Rabi model: lowest level of a sector

A doublet (σz = ±1, σ₊ = σ₋† = |↑⟩⟨↓|) couples to an untruncated oscillator a. In units of a's quantum,
H = a†a + 2.5σz + 0.8(a + a†)(σ₊ + σ₋).
Enclose the lowest energy E among the states that H connects to |0,↓⟩ (no quanta).

Bounds are rounded outwards (lower ones down, upper ones up). Gaps, misses and percentage errors come from the printed numbers.

aσ₊ annihilates |0,↓⟩, and a†σ₊ and a†σ₋ alternately generate |0,↓⟩, |1,↑⟩, |2,↓⟩, |3,↑⟩, |4,↓⟩, …. In this chain d(n) = ⟨n|H|n⟩ and β(n) = ⟨n−1|H|n⟩², counting sites from 0.
|2j,↓⟩: d(2j) = 2j − 2.5, β(2j) = 0.64(2j).
|2j+1,↑⟩: d(2j+1) = (2j+1) + 2.5 = 2j + 3.5, β(2j+1) = 0.64(2j+1).
Thus d = −2.5, 3.5, −0.5, 5.5, 1.5, 7.5, 3.5, 9.5, … and β = 0, 0.64, 1.28, 1.92, 2.56, 3.2, 3.84, 4.48, ….

For any weight q > 0, a link can lower the energy by at most qψ(n)² + (β/q)ψ(n−1)², by a completed square. So H ≥ diag R, with R(n) = d(n) − q(n) − β(n+1)/q(n+1) and q(0) = 0. The weights q(2j) = 2j and q(2j+1) = 2j+1 give
R(2j) = 2j − 2.5 − 2j − 0.64 = −3.14,
R(2j+1) = 2j + 3.5 − (2j+1) − 0.64 = 1.86.
So R = −3.14, 1.86, −3.14, 1.86, −3.14, … and E ≥ R(0) = −3.14.

Now keep sites 0 to 3 exact. For the tail, q(2j) = 0.64(2j) and q(2j+1) = 0.8(2j+1) give
R(2j) = 2j − 2.5 − 0.64(2j) − 0.8 = 0.72j − 3.3,
R(2j+1) = 2j + 3.5 − 0.8(2j+1) − 1 = 0.4j + 1.7.
Beyond site 3, R(n) ≥ R(4) = −1.86 ≥ x = −2.6181, so there the pivots of H − x, eliminated inwards by p(n) = d(n) − x − β(n+1)/p(n+1), are at least q(n). From q(4) = 2.56, rounding down:
p(3): 8.1181 − 2.56/2.56 → 7.1181
p(2): 2.1181 − 1.92/7.1181 → 1.8483
p(1): 6.1181 − 1.28/1.8483 → 5.4255
p(0): 0.1181 − 0.64/5.4255 → 0.0001
All are positive, so E ≥ −2.6181. The state ψ = (200, −29, 18, −3) has Σψ² = 41174 and Σdψ² = −100000 + 2943.5 − 162 + 49.5 = −97169, and the links subtract 2(5800√0.64 + 522√1.28 + 54√1.92) ≥ 10610.8, so ⟨H⟩ ≤ (−97169 − 10610.8)/41174 ≤ −2.6176.

The coupling lowers the level by S = d(0) − E ≈ 0.118. Each row is a separate certificate, whose pivots keep more digits than the worked ones.
last site kept | lower (pivots) | upper (chain cut there) | gap/S | time
1 | −2.625 | −2.604 | 0.18 | 2 ms
2 | −2.6241 | −2.6161 | 0.068 | 3 ms
3 | −2.61797 | −2.61770 | 0.0023 | 2 ms
4 | −2.617898 | −2.617856 | 3.6e-4 | 3 ms
6 | −2.61787175 | −2.61787158 | 1.4e-6 | 3 ms
7 | −2.6178716610 | −2.6178716541 | 5.8e-8 | 3 ms

The bound −3.14 misses by 442% of S, of which 20% is ⟨R⟩ − R(0) and 80% the dropped squares. Uncertified, ⟨a†a⟩ ≈ 0.0377 and ⟨σz⟩ ≈ −0.957.

Second-order perturbation theory about site 0 gives −2.5 − 0.64/6 ≈ −2.60667, which is too high by 9.5% of S. Fourth order adds (0.64/6²)(0.64/6 − 1.28/2) ≈ −0.00948, and the sum, −2.61615, is too high by 1.5% of S. Without the odd links (rotating-wave approximation) the lowest level is the unpaired |0,↓⟩, at −2.5, which is too high by 100% of S.

With the couplings scaled by λ, new round weights, and the miss and S taken from each row's upper bound:
λ | bound from the least R | E | its miss/S
0.25 | −2.54000 | [−2.50671, −2.50670] | 497%
0.5 | −2.6600 | [−2.5273, −2.5272] | 488%
1.5 | −3.940 | [−2.815, −2.814] | 359%
2 | −5.060 | [−3.303, −3.302] | 219%
3 | −8.26 | [−6.05, −6.04] | 63%